Two spinless fermions in a tilted box with a barrier, in one dimension

Two spinless fermions (ħ = m = 1) move in the continuum between hard walls at x = ±6, in the potential v(x) = 0.5x + χ[−0.5, 0.5], where χ is 1 on its interval and 0 elsewhere. They have the Rydberg-dressed repulsion w(r) = 2/[1 + (r/2)⁶]. E is the lowest level, and E′ the second level.

Bounds, including those on one-particle levels, are rounded outwards (lower ones down, upper ones up). Gaps come from the printed numbers.

The lowest one-particle levels are:
orbital | free wavenumber | energy to first order in v | certified at least
1 | (1/12)π | 0.034 + 0.166 | −1.831
2 | (1/6)π | 0.137 + 0.004 | −0.954
3 | (1/4)π | 0.308 + 0.158 | −0.190
4 | (1/3)π | 0.548 + 0.014 | 0.629
5 | (5/12)π | 0.857 + 0.145 | 1.071
6 | (1/2)π | 1.234 + 0.030 | 1.664
Dropping w gives E ≥ −1.831 − 0.954 = −2.785.

A preliminary trial state gives E ≤ −1.99. Bazley's inequality w ≥ P[P(w + c)⁻¹P]⁻¹P − c holds for any projection P and shift c > 0. If P keeps the orbital products with energy under the cutoff −1.99 + c, all others stay at or above −1.99, and a finite matrix gives the bound. For the orbitals (1,2) alone, ⟨w⟩ ≈ 1.375 − 0.187 ≈ 1.188 would become 1/0.6305 − 0.7 ≈ 0.886 at c = 0.7. The cutoff −1.29 keeps (1,2) and (1,3), where 1/(w + 0.7) ≈ [[0.630, −0.187], [−0.187, 0.789]]. From unrounded entries and orbital energies, H becomes [[−1.778, 0.405], [0.405, −1.357]], which gives −2.024. The best trial state's main configurations in the first eight orbitals have these uncertified weights.
orbitals | energy | in that matrix's lowest state | in the best trial state
(1,2) | −1.831 − 0.954 = −2.785 | 0.7310 | 0.6572
(1,3) | −1.831 − 0.190 = −2.021 | 0.2690 | 0.2570
(2,3) | −0.954 − 0.190 = −1.144 | left out | 0.0587
(1,4) | −1.831 + 0.629 = −1.202 | left out | 0.0227
(2,4) | −0.954 + 0.629 = −0.325 | left out | 0.0018
(1,5) | −1.831 + 1.071 = −0.760 | left out | 0.0016
(1,6) | −1.831 + 1.664 = −0.167 | left out | 0.0004
all others | – | under 0.0005 | 0.0006

Rayleigh–Ritz gives upper bounds, and gaps are relative to w's effect, 0.790.
c | cutoff | states | lower | upper | gap | time
0.7 | −1.29 | 2 | −2.03 | −1.82 | 27% | 30 ms
2 | 0.01 | 7 | −1.9983 | −1.9920 | 0.80% | 40 ms
5 | 3.01 | 28 | −1.9955 | −1.9936 | 0.24% | 40 ms
10 | 8.01 | 78 | −1.995083 | −1.995011 | 0.0091% | 40 ms
30 | 28.01 | 296 | −1.9950631 | −1.9950561 | 0.00089% | 0.11 s
So −1.9950631 ≤ E ≤ −1.9950561. The trial state has ⟨w⟩ ≈ 0.449 and largest natural occupations 0.996, 0.996, 0.004, 0.004.

The same method encloses the other states.
state | bound without w | main orbitals and weight | lower | upper | minus E
second level | −2.021 | (1,3), 42% | −1.218749 | −1.218728 | [0.7763071, 0.7763351]
third level | −1.202 | (1,5), 74% | −0.771515 | −0.771497 | [1.2235411, 1.2235661]

Other repulsions give:
w | E | E′ − E
0.2/[1 + (r/2)⁶] | [−2.66955, −2.66954] | [0.74134, 0.74137]
0.5/[1 + (r/2)⁶] | [−2.51197, −2.51196] | [0.71632, 0.71635]
1/[1 + (r/2)⁶] | [−2.29220, −2.29219] | [0.70642, 0.70646]
3/[1 + (r/2)⁶] | [−1.81460, −1.81458] | [0.82737, 0.82743]